Casimir inequalities for a spin-1 Heisenberg strip with three sites, two squares and one octagon per cell

Each cell n ∈ ℤ has spins aₙ, bₙ and cₙ of length 1 (ħ = 1), and

H = Σₙ [aₙ·cₙ + cₙ·aₙ₊₂ + aₙ·aₙ₊₁ + bₙ·cₙ₊₁ + cₙ·bₙ₊₁].

Bound the ground-state energy per cell, e, in exact rationals by adding angular momenta.

Bounds are rounded outwards (lower ones down, upper ones up), but a fraction's decimal after ≈ is rounded to the nearest. The gap and percentages come from the printed bounds, and the one after “at most” is rounded up.

Averaged over n, let x = ⟨aₙ·cₙ + cₙ·aₙ₊₂⟩/2, y = ⟨aₙ·aₙ₊₁⟩ and z = ⟨bₙ·cₙ₊₁ + cₙ·bₙ₊₁⟩/2, so that e = 2x + y + 2z. A block here is two groups of spins, with one coupling inside each and one between them. The pairs in a group of total length A add up to [A(A + 1) − Σs(s + 1)]/2, and groups of lengths A ≥ B have a scalar product in [−B(A + 1), AB]. A block's lowest level, averaged over its images under the lattice's symmetries, is a linear inequality on the means, and a linear program combines these.

Single bonds give x ≥ −2, y ≥ −2 and z ≥ −2, so e ≥ −4 − 2 − 4 = −10.

Blocks of three spins:
- c₁·(a₁ + a₃) ≥ −1×(2 + 1), so x ≥ −3/2 (the last optimum had −2).
- a₂·(a₁ + a₃) ≥ −1×(2 + 1), so y ≥ −3/2 (was −2).
- c₂·(b₁ + b₃) ≥ −1×(2 + 1), so z ≥ −3/2 (was −2).
Then e = 2x + y + 2z ≥ −3 − 3/2 − 3 = −15/2 = −7.5. An optimal point is x = −3/2, y = −3/2, z = −3/2.

Blocks of four spins:
- a₂·(a₁ + c₂ + a₃) ≥ −1×(3 + 1), so x + 2y ≥ −4 (was −9/2).
- c₁·(a₁ + b₂ + a₃) ≥ −1×(3 + 1), so 2x + z ≥ −4 (was −9/2).
- c₂·(b₁ + a₂ + b₃) ≥ −1×(3 + 1), so x + 2z ≥ −4 (was −9/2).
Then e = (1/2)(x + 2y) + (1/3)(2x + z) + (5/6)(x + 2z) ≥ −2 − 4/3 − 10/3 = −20/3 ≈ −6.6667. An optimal point is x = −4/3, y = −4/3, z = −4/3.

Blocks of five spins:
- c₂·(b₁ + a₂ + b₃ + a₄) ≥ −1×(4 + 1), so x + z ≥ −5/2 (was −8/3).
Then e = (1/2)(x + 2y) + (x + z) + (1/2)(x + 2z) ≥ −2 − 5/2 − 2 = −13/2 = −6.5. An optimal point is x = −1, y = −3/2, z = −3/2. Such blocks of six gain nothing in x, y and z alone.

All two-group blocks of up to six among nine consecutive spins (ordered a₁, b₁, c₁, a₂, …), with 18 unknowns, stay at −13/2.

From above, take products of blocks in which two groups at full length are coupled to their least total spin. The projection theorem gives the moments, and a bond between blocks has their product. Periods of 1, 2 and 3 cells were searched.
- Single spins, repeated every two cells: point a₁, b₂, c₂ up and b₁, c₁, a₂ down. Then x = −1, y = −1 and z = −1, so e ≤ −5.
- Pairs: nothing lower was found.
- Up to five spins: nothing lower was found.

Numerically, weighted clusters of 8 spins certify e ≥ −6.607 (0.1 s for the best cluster tried), and a matrix-product state of bond dimension 32 certifies e ≤ −5.954 (2 s). The gap between the rational bounds −13/2 and −5 is 1.50, about 25% of |e| ≈ 5.954. By the numerical bounds, the rational lower bound's own error is at most 37% of that gap.

The matrix-product state has x = −1.1253, y = −1.1775 and z = −1.2634 (uncertified). Its excess over −13/2, which includes its own error, is the sum of each inequality's slack times its multiplier:

inequality | slack | multiplier | product
x + 2y ≥ −4 | 0.5197 | 1/2 | 0.2599
x + z ≥ −5/2 | 0.1113 | 1 | 0.1113
x + 2z ≥ −4 | 0.3479 | 1/2 | 0.1740

These products, from the rounded means, add up to 0.5452.

With coupling J on the z bonds, e = 2x + y + 2Jz. Other blocks then matter too:
- a₃·(c₁ + a₂ + c₃ + a₄) ≥ −1×(4 + 1), so x + y ≥ −5/2.
- a₃·(c₁ + a₂ + c₃) ≥ −1×(3 + 1), so 2x + y ≥ −4.

J | optimal x, y, z | e ≥
0 to 1/2 | −3/2, −1, −1 | −4 − 2J
1/2 to 4 | −1, −3/2, −3/2 | −7/2 − 3J